19 + 4 unequal charges on the sphere S⁴ with the Coulomb repulsion 1/r

23 classical particles lie on the unit sphere in ℝ⁵: 19 of kind A with charge q = 1 and 4 of kind B with charge q = 3. A pair at chord distance r has the energy qq′ times 1/r. Enclose the lowest total energy E₀.

Bounds are rounded outwards (lower ones down, upper ones up). Unless stated otherwise, gaps come from the printed bounds.

With t = x·y = 1 − r²/2, two unit charges have f(t) = 1/(2 − 2t)^(1/2). The zonal polynomials of S⁴ are P₁ = t, P₂ = (5t² − 1)/4, P₃ = (7t³ − 3t)/4, P₄ = (21t⁴ − 14t² + 1)/8, … By the addition theorem, Σ_ij z_i z_j P_k(t_ij) ≥ 0 for any weights z.

First take z = q. Then any h = Σ c_k P_k ≤ f with c₁, c₂, … ≥ 0 gives E₀ ≥ [961c₀ − 55h(1)]/2, as Σq = 31 and Σq² = 55. That is the Delsarte–Yudin problem for M = 961/55 ≈ 17.473 equal particles. If their low multipoles vanished, a particle's partners would have Σ t^j = M⟨t^j⟩ − 1, with the uniform average ⟨t^j⟩, that is −1, 2.4945, −1, 0.4977, … The best h of degree m touches f at the nodes t of their Gauss or Radau rule, with weights w, and proves 27.5 Σ w f. The table uses the unrounded t and w.
m | t (w) | f(t) | lower bound
1 | −0.061 (16.47) | 0.6866 | 311.0
2 | −1 (2.36), 0.097 (14.11) | 0.5000, 0.7439 | 321.15
3 | −0.575 (5.9), 0.226 (10.57) | 0.5634, 0.8040 | 325.16

A single h touches f at the same t for all pairs, whatever their charges. Instead give pairs of the kinds a and b their own h_ab = c_ab + Σ G_k[a, b] P_k ≤ f. If the matrices G_k are positive semidefinite, each multipole term T_k = ½ Σ_ij q_i q_j G_k[a_i, a_j] P_k(t_ij) is nonnegative, and E is a constant plus Σ_pairs qq′(f − h_ab) + Σ T_k. A certificate of degree 4, checked in interval arithmetic, is
h_AA = 0.77547 + 0.473 P₁ + 0.3115 P₂ + 0.1677 P₃ + 0.0536 P₄
h_AB = 0.76147 + 0.4211 P₁ + 0.2246 P₂ + 0.0762 P₃ + 0.0022 P₄
h_BB = 0.74749 + 0.3749 P₁ + 0.162 P₂ + 0.0347 P₃ + 0.0001 P₄
The G_k pass an exact positivity test, with determinants 2.5×10⁻⁶, 1.8×10⁻⁵, 1.3×10⁻⁵, 5.2×10⁻⁷. The constant is qq′c_ab for each pair, less ½q² Σ_k G_k[a, a] for each particle:
E₀ ≥ 171 × 0.77547 + 228 × 0.76147 + 54 × 0.74749 − 9.5 × 1.0058 − 18 × 0.5717 = 326.73929.

Semidefinite programs give the best certificates. The middle columns are the dual optimum's nearest shell with at least 0.05 partners, as t (partners), and are uncertified.
degree | A around A | A around B | B around B | lower bound | seconds
1 | −0.009 (18) | −0.078 (19) | −0.152 (3) | 311.2 | 0.08
2 | 0.182 (15.45) | 0.065 (15.78) | −0.067 (3) | 321.64 | 0.1
4 | 0.399 (9.36) | 0.183 (12.06) | −0.044 (3) | 326.753 | 0.2
5 | 0.396 (9.58) | 0.188 (11.48) | −0.014 (3) | 326.795 | 0.3
9 | 0.396 (9.58) | 0.188 (11.48) | −0.014 (3) | 326.795 | 0.5
16 | 0.396 (9.58) | 0.188 (11.48) | −0.014 (3) | 326.795 | 0.6

The best of 800 numerical descents has its nearest pairs in these ranges (up to four in a row).
pairs | t (partners) | energy of all such pairs
A around A | 0.54 to 0.29 (8.21), 0.14 to 0.002 (1.68), −0.07 (0.32), −0.16 to −0.24 (2.11) | 130.96841
A around B | 0.34 to 0.3 (1), 0.21 to 0.17 (9.5), −0.08 (0.75), −0.33 (1.5) | 158.10165
B around B | −0.01 (3) | 38.03703
So 326.795 ≤ E₀ ≤ 327.108. Relative to the correlation energy (the 35.29 saved over random positions), the gap is 5.5% with a single h of degree 3, and with matrices 45% at degree 1, 15% at 2, 1.0% at 4, 0.89% at 5, 0.89% at 9 and 0.89% at 16.

From unrounded values, the last gap comes from f − h on AA pairs (36%), f − h on AB pairs (23%), T₅ (22%), T₄ (13%) and other terms, each no larger (6% in all). In the degree-16 certificate, the top eigenvectors of G₁, G₂, …, times the charges, weight a B 2.65, 2.11, 1.28, 0.11, −1.73 times as much as an A, against the charge ratio 3.